Two electrons on a 3-sphere, between two solvable couplings

Two electrons on the surface of a 3-sphere in ℝ⁴ have H = −½(∇₁² + ∇₂²) + V, with V = 20/r along the chord r, for unit radius. For a radius of 20 bohr the energy is E/400 hartree. E is the lowest level of symmetry ³Pᵉ, whose states are functions of r times x₁y₂ − x₂y₁.

Bounds are rounded outwards (lower ones down, upper ones up), and λ's fraction of the way between the solvable couplings is rounded down. Relative errors come from the printed numbers.

Write the state as f(r) times the free state with orbital momenta 1 and 1. On f, H = 3 + K + V, and means ⟨…⟩ have the weight r⁴(4 − r²)^(3/2) on [0, 2]. Here Krᵏ = ¼k(k + 8) rᵏ − k(k + 3) rᵏ⁻². With V = λ/r and ε = E − 3, f = Σcₖrᵏ needs k(k + 3)cₖ = λcₖ₋₁ + [¼(k − 2)(k + 6) − ε]cₖ₋₂, with c₀ = 1.

To end at degree 4 the series needs ε = 12, and then c₁ = (1/4)λ, c₂ = −6/5 + (1/40)λ², c₃ = −(97/480)λ + (1/720)λ³, c₄ = 3/10 − (181/13440)λ² + (1/20160)λ⁴ and c₅ = (677/25600)λ − (251/537600)λ³ + (1/806400)λ⁵. The largest zero of c₅, λ² = 753/4 + √(225801/16), λ ≈ 17.52274, gives the nodeless ground state f ≈ 1 + 4.381r + 6.476r² + 3.932r³ + 0.8414r⁴.

To end at degree 5 the series needs ε = 65/4, and then c₁ = (1/4)λ, c₂ = −13/8 + (1/40)λ², c₃ = −(41/144)λ + (1/720)λ³, c₄ = 585/896 − (163/8064)λ² + (1/20160)λ⁴, c₅ = (23633/322560)λ − (421/537600)λ³ + (1/806400)λ⁵ and c₆ = −1105/21504 + (51343/17418240)λ² − (229/12441600)λ⁴ + (1/43545600)λ⁶. The largest zero of c₆, λ ≈ 24.30166, gives likewise f ≈ 1 + 6.075r + 13.14r² + 13.01r³ + 6.016r⁴ + 1.052r⁵.

ε(λ) is concave, being a minimum of linear functions, and λ = 20 lies at least 0.36543 of the way from 17.52274 to 24.30166, so ε ≥ 12 + 0.36543 × 17/4 ≥ 13.553. The two exact states, used as trial states, give the tangents 12 + 2.47726 × 0.636220 ≤ 13.5761 and 65/4 − 4.30166 × 0.618820 ≤ 13.5881, whose slopes are their means of 1/r.

At λ = 20 itself, take ε = 13.5, the best from a scan, and stop at degree 5, working with exact coefficients and rounding only for display:
f ≈ 1 + 5r + 8.65r² + (467/72)r³ + 2.0070r⁴ + 0.15222r⁵
(K + V − 13.5)f ≈ 0.03383r⁴ + 0.4186r⁵.
Both are positive, so Barta gives ε ≥ 13.5.
With 13.9 and degree 4:
f ≈ 1 + 5r + 8.61r² + 6.3306r³ + 1.7851r⁴
(K + V − 13.9)f ≈ −0.06613r³ − 3.392r⁴.
Their signs differ everywhere, so the mean energy is lower and ε ≤ 13.9.

⟨Krᵏ⟩ = 0 and ⟨r⟩ = μ = (4096/945)/π ≈ 1.379680 give ⟨r²⟩ = 2, ⟨r³⟩ = (24/11)μ, ⟨r⁴⟩ = 14/3, ⟨r⁵⟩ = (768/143)μ, ⟨r⁶⟩ = 12, ⟨r⁷⟩ = (2048/143)μ and ⟨r⁸⟩ = 33, and so on. So Barta's unrounded f has ⟨f²⟩ ≈ 3792.5, mean 13.5 + 0.0670005 and variance 0.0003424. The series ends at degree 5 with one change of sign at λ ≈ 13.82, where the second level is therefore at least 65/4, and it rises with λ, so Temple subtracts 0.0003424/(65/4 − 13.5670005).

Against the estimate ε ≈ 13.56695328 from 14 powers:
method | ε | relative error
chord | ≥ 13.553 | 0.10%
series of degree 5 | ≥ 13.5 | 0.49%
Temple | ≥ 13.566872 | 0.00060%
better tangent | ≤ 13.5761 | 0.067%
series of degree 4 | ≤ 13.9 | 2.5%
mean of Barta's f | ≤ 13.567001 | 0.00035%
Hence 16.566872 ≤ E ≤ 16.567001.